Casimir bounds for a Heisenberg magnet on an infinite three-leg ladder

Site i has spin sᵢ and spin vector Sᵢ (ħ = 1). H is the sum of h over all shifts of the site numbers by multiples of 3. Enclose the ground-state energy per cell, e₀, for
  (a) h = 2S₁·S₂ + 3S₁·S₄ + 2S₂·S₃ + 3S₂·S₅ + 3S₃·S₆, with spin 3/2 on sites 1 and 3; 1/2 on site 2
  (b) h = S₁·S₂ + S₁·S₄ + S₂·S₃ + S₂·S₅ + S₃·S₆, with all spins 3/2
  (c) h = 2S₁·S₂ + S₁·S₄ + 2S₂·S₃ + 2S₂·S₅ + S₃·S₆, with all spins 1
  (d) h = S₁·S₂ − S₁·S₄ + S₂·S₃ − S₂·S₅ − S₃·S₆, with all spins 3/2

(a) Giving each term its own lowest eigenvalue, e₀ ≥ −119/4. Larger blocks can do better, and the addition of angular momenta solves some of them. Translates of a term count as the same term.

If the spins of two groups of sites add up to p ≥ q, the scalar product of their spin vectors is at least −q(p + 1). Allowing stars (a site with some of its neighbours), write h as the sum of the left sides in
  S₄·(S₁ + S₇) ≥ −(3/2)·4 = −6
  (1/2)S₄·(S₁ + S₅ + S₇) ≥ −(1/2)·(3/2)·(9/2) = −27/8
  (3/2)S₅·(S₂ + S₄ + S₆ + S₈) ≥ −(3/2)·(1/2)·5 = −15/4
  S₆·(S₃ + S₉) ≥ −6
  (1/2)S₆·(S₃ + S₅ + S₉) ≥ −27/8
The shared terms add up: 1·2 + (1/2)·2 = 3 for S₁·S₄, S₃·S₆; 1/2 + 3/2 = 2 for S₁·S₂; (3/2)·2 = 3 for S₂·S₅; 3/2 + 1/2 = 2 for S₂·S₃. So e₀ ≥ −45/2 = −22.5. Allowing bipartite blocks (two groups with every bond between them) gains nothing.

For an upper bound, take the state, repeated every six sites, with
  S₁ᶻ = S₃ᶻ = 3/2, S₂ᶻ = −1/2, S₄ᶻ = S₆ᶻ = −3/2, S₅ᶻ = 1/2
A bond between separate factors of the state gives ⟨Sᵢᶻ⟩⟨Sⱼᶻ⟩. Two cells give e₀ ≤ [2·(3/2)·(−1/2) + 3·(3/2)·(−3/2) + 2·(−1/2)·(3/2) + 3·(−1/2)·(1/2) + 3·(3/2)·(−3/2) + 2·(−3/2)·(1/2) + 3·(−3/2)·(3/2) + 2·(1/2)·(−3/2) + 3·(1/2)·(−1/2) + 3·(−3/2)·(3/2)]/2 = −69/4 = −17.25.

Hence −22.5 ≤ e₀ ≤ −17.25, a gap of 30% of the trial energy's depth below the spectrum's mean (at 0).

(b) Term by term, e₀ ≥ −75/4.

Allowing stars, write h as the sum of the left sides in
  (1/2)S₄·(S₁ + S₅ + S₇) ≥ −(1/2)·(3/2)·(11/2) = −33/8
  (1/2)S₅·(S₂ + S₄ + S₆ + S₈) ≥ −(1/2)·(3/2)·7 = −21/4
  (1/2)S₆·(S₃ + S₅ + S₉) ≥ −33/8
Here (1/2)·2 = 1 for S₁·S₄, S₂·S₅, S₃·S₆; 1/2 + 1/2 = 1 for S₁·S₂, S₂·S₃. So e₀ ≥ −27/2 = −13.5. Allowing bipartite blocks gains nothing.

For an upper bound, take the state, repeated every six sites, with
  S₁ᶻ = S₃ᶻ = S₅ᶻ = 3/2, S₂ᶻ = S₄ᶻ = S₆ᶻ = −3/2
Two cells give e₀ ≤ [(3/2)·(−3/2) + (3/2)·(−3/2) + (−3/2)·(3/2) + (−3/2)·(3/2) + (3/2)·(−3/2) + (−3/2)·(3/2) + (−3/2)·(3/2) + (3/2)·(−3/2) + (3/2)·(−3/2) + (−3/2)·(3/2)]/2 = −45/4 = −11.25.

Hence −13.5 ≤ e₀ ≤ −11.25, a gap of 20% of the trial energy's depth below the spectrum's mean (at 0).

(c) Term by term, e₀ ≥ −16.

Allowing stars, write h as the sum of the left sides in
  (1/2)S₄·(S₁ + S₅ + S₇) ≥ −(1/2)·1·4 = −2
  (1/2)S₂·(S₁ + S₃) ≥ −(1/2)·1·3 = −3/2
  S₅·(S₂ + S₄ + S₆ + S₈) ≥ −1·5 = −5
  (1/2)S₆·(S₃ + S₅ + S₉) ≥ −2
Here (1/2)·2 = 1 for S₁·S₄, S₃·S₆; 1/2 + 1/2 + 1 = 2 for S₁·S₂; 1/2 + 1 + 1/2 = 2 for S₂·S₃; 1·2 = 2 for S₂·S₅. So e₀ ≥ −21/2 = −10.5. Allowing bipartite blocks gains nothing.

For an upper bound, take the state, repeated every six sites, with
  S₁ᶻ = S₃ᶻ = S₅ᶻ = −1, S₂ᶻ = S₄ᶻ = S₆ᶻ = 1
Two cells give e₀ ≤ [2·(−1) − 1 + 2·(−1) + 2·(−1) − 1 + 2·(−1) − 1 + 2·(−1) + 2·(−1) − 1]/2 = −8.

Hence −10.5 ≤ e₀ ≤ −8, a gap of 31% of the trial energy's depth below the spectrum's mean (at 0). A ring of 9 sites gives −8.199 (uncertified).

(d) Term by term, e₀ ≥ −57/4.

Allowing stars, write h as the sum of the left sides in
  −S₁·S₄ ≥ −9/4
  −S₂·S₅ ≥ −9/4
  −S₃·S₆ ≥ −9/4
  S₂·(S₁ + S₃) ≥ −(3/2)·4 = −6
So e₀ ≥ −51/4 = −12.75. Allowing bipartite blocks gains nothing.

For an upper bound, take the state, repeated every three sites, with
  S₁ᶻ = S₃ᶻ = 3/2, S₂ᶻ = −3/2
This gives ⟨h⟩ = (3/2)·(−3/2) − (3/2)·(3/2) + (−3/2)·(3/2) − (−3/2)·(−3/2) − (3/2)·(3/2) = −45/4 = −11.25.

Hence −12.75 ≤ e₀ ≤ −11.25, a gap of 13% of the trial energy's depth below the spectrum's mean (at 0).